Delsarte–Yudin bounds for 27 particles on the sphere S² with the Riesz repulsion 1/r²

N = 27 classical particles lie on the unit sphere in ℝ³, and r is the chord between two. The energy E sums 1/r² over all 351 pairs, and E₀ is its minimum.

Bounds are rounded outwards (lower ones down, upper ones up) after allowing for numerical error, which can move even a round value. Gaps come from the printed bounds, and shares of the gap are rounded so that they add up.

With t = x·y = 1 − r²/2, a pair has f(t) = 1/(2 − 2t). The zonal polynomials of S² are P₁ = t, P₂ = (3t² − 1)/2, P₃ = (5t³ − 3t)/2, P₄ = (35t⁴ − 30t² + 3)/8, P₅ = (63t⁵ − 70t³ + 15t)/8, P₆ = (231t⁶ − 315t⁴ + 105t² − 5)/16, … By the addition theorem, each structure factor S_k = 1 + (2/27) Σ_pairs P_k(t) is a sum of squares. For h = Σ c_k P_k,
E = 364.5 c₀ − 13.5 h(1) + Σ_pairs (f − h) + 13.5 Σ_(k≥1) c_k S_k,
so E₀ ≥ 364.5 c₀ − 13.5 h(1) if h ≤ f and c₁, c₂, … ≥ 0.

Where should h touch f? The uniform moments are ⟨t^j⟩ = 0, 1/3, 0, 1/5, 0, 1/7, 0, 1/9, 0, … If S₁ to S_m vanished, a particle's 26 partners would have Σ t^j = 27⟨t^j⟩ − 1 = −1, 8, −1, 22/5, −1, 20/7, −1, 2, −1, … up to j = m. Rule m, the Gauss or Radau quadrature for these sums, puts w partners at each root t of a polynomial. As f's derivatives are nonnegative, its Hermite interpolant there is an h ≤ f. Each has c_k ≥ 0, and proves E₀ ≥ 13.5 Σ w f. The last column is the rule's own 1 + Σ w P_(m+1)(t), which no real configuration can make negative. All entries are calculated from the unrounded t and w.
m | polynomial | t (w) | f(t) | lower bound | S_(m+1)
1 | 26t + 1 | −1/26 (26) | 0.4815 | 168 | −12
2 | (t + 1)(25t − 7) | −1 (6.47), 7/25 (19.53) | 0.2500, 0.6944 | 204.9 | −13
3 | 23t² + 2t − 7 | −0.597 (12.88), 0.510 (13.12) | 0.3131, 1.020 | 235.1 | −8.2
4 | (t + 1)(35t² − 10t − 7) | −1 (2.84), −0.327 (13.14), 0.612 (10.02) | 0.2500, 0.3769, 1.290 | 250.8 | −8.1
5 | 30t³ + 5t² − 16t − 1 | −0.789 (7.02), −0.062 (11.32), 0.684 (7.66) | 0.2795, 0.4709, 1.583 | 262.12 | −5.4
6 | (t + 1)(175t³ − 35t² − 75t + 7) | −1 (1.55), −0.610 (8.17), 0.091 (9.84), 0.719 (6.45) | 0.2500, 0.3106, 0.5502, 1.778 | 267.28 | −4.4
7 | 385t⁴ + 140t³ − 270t² − 60t + 21 | −0.879 (4.09), −0.421 (7.83), 0.200 (8.36), 0.738 (5.73) | 0.2660, 0.3518, 0.6246, 1.906 | 269.68 | −1.4
8 | (t + 1)(147t⁴ + 28t³ − 98t² − 12t + 7) | −1 (0.72), −0.802 (4.48), −0.355 (7.33), 0.226 (7.88), 0.741 (5.59) | 0.2500, 0.2774, 0.3691, 0.6458, 1.930 | 270.037 | 3.5
At m = 9, 42t⁵ + 105t⁴ − 70t² − 10t + 5 has a root outside (−1, 1). Rule 8 has S₁₀ = 7.3, S₁₁ = −3.2, S₁₂ = −0.31, S₁₃ = 0.56, S₁₄ = 0.55.

For an explicit h of degree 5, round the nodes to −0.8, −0.8, −0.1, −0.1, 0.7, 0.7 (doubled where h is tangent). Calculated unrounded and shown to 4 decimals, f's divided differences are
order 0: 0.2778, 0.2778, 0.4545, 0.4545, 1.6667, 1.6667
order 1: 0.1543, 0.2525, 0.4132, 1.5152, 5.5556
order 2: 0.1403, 0.2296, 1.3774, 5.0505
order 3: 0.1275, 0.7652, 4.5914
order 4: 0.4251, 2.5508
order 5: 1.4171
h = 0.2778 + 0.1543(t + 0.8) + 0.1403(t + 0.8)² + 0.1275(t + 0.8)²(t + 0.1) + 0.4251(t + 0.8)²(t + 0.1)² + 1.4171(t + 0.8)²(t + 0.1)²(t − 0.7)
= 0.4956 + 0.4083t + 0.0113t² + 0.4818t³ + 1.9839t⁴ + 1.4171t⁵
= 0.8961 + 1.3047 P₁ + 1.1412 P₂ + 0.8225 P₃ + 0.4535 P₄ + 0.1799 P₅.
Here f − h = (t + 0.8)²(t + 0.1)²(t − 0.7)² f⁽⁶⁾(ξ)/720 ≥ 0, h(1) = 4.798 and E₀ ≥ 261.8.

Rule 8 violates S₁₁ ≥ 0. Linear programs go further, with h ≤ f proved in interval arithmetic.
degree | k > 8 held at S_k ≈ 0 | nearest shells t (w) with w ≥ 0.01, uncertified | lower bound | next S_k ≤ −0.002 (k ≤ 26) | seconds
11 | 11 | −0.332 (6.91), 0.23 (7.76), 0.741 (5.57) | 270.071 | S₁₂ = −3.6 | 0.06
12 | 11, 12 | −0.231 (4.48), 0.242 (7.4), 0.742 (5.54) | 270.128 | S₁₃ = −3.1 | 0.07
13 | 11, 12, 13 | −0.04 (2.96), 0.264 (6.46), 0.743 (5.49) | 270.188 | S₁₄ = −2.1 | 0.09
14 | 11, 12, 13, 14 | 0.072 (3.8), 0.293 (5.01), 0.743 (5.46) | 270.228 | S₁₅ = −1.2 | 0.08
26 | 11, 12, 13, 14, 15, 21, 22, 23 | 0.116 (4.53), 0.313 (4.01), 0.744 (5.44) | 270.243 | – | 0.1

The best of 1000 numerical descents has, numerically, the point group D5h, 4 kinds of site (10 + 10 + 5 + 2) and the Delaunay coordinations 5 (×12), 6 (×15), with t from −1 to 0.766. Its verified energy gives 270.243 ≤ E₀ ≤ 270.799. Relative to the upper bound, the gap is 38% at degree 1, 24% at 2, 13% at 3, 7.4% at 4, 3.2% at 5, 1.3% at 6, 0.41% at 7, 0.28% at 8, 0.27% at 11, 0.25% at 12, 0.23% at 13, 0.21% at 14 and 0.21% at 26.

Of the remaining gap of 0.556, Σ (f − h) supplies 45.3% (all shares are uncertified, and from unrounded values). Here the trial's pairs are assigned to the relaxed optimum's nearest shell in t, for the first 7 of 9:
r | partners, relaxed | partners, trial | share of gap
0.716 | 5.44 | 5.56 | 42.8%
1.172 | 4.01 | 4.07 | 1.8%
1.330 | 4.53 | 4.44 | 0.5%
1.630 | 4.32 | 3.33 | 0.1%
1.669 | 0.77 | 2.22 | under 0.1%
1.765 | 2.88 | 2.22 | under 0.1%
1.897 | 1.17 | 1.11 | under 0.1%
The S_k supply 54.7%, with 5.8% from those that the next table leaves out. Forbidding P_k at degree 26 adds the last column to the relative gap. A 0 means zero within the solvers' tolerance.
k | c_k | relaxed S_k | trial S_k | share of gap | loss
1 | 1.52 | 0 | 0 | 0% | 61%
2 | 1.44 | 0 | 0.00012 | 0.4% | 34%
5 | 0.484 | 0 | 0.014 | 16.7% | 5.8%
6 | 0.250 | 0 | 0.00065 | 0.4% | 2.5%
7 | 0.101 | 0 | 0.029 | 7.2% | 0.94%
8 | 0.0252 | 0 | 0.21 | 12.9% | 0.047%
9 | 0 | 4.9 | 5.0 | 0% | 0
10 | 0 | 3.3 | 2.5 | 0% | 0
11 | 0.00637 | 0 | 0.13 | 2.0% | 0.044%
12 | 0.00926 | 0 | 0.41 | 9.3% | 0.038%

No slack term can exceed the gap, so a ground state has every r ≥ 0.49 (by interval bounds on the last f − h; the trial's least is 0.684) and S₁ ≤ 0.556/(13.5c₁) ≤ 0.028, or |Σx| ≤ 0.87.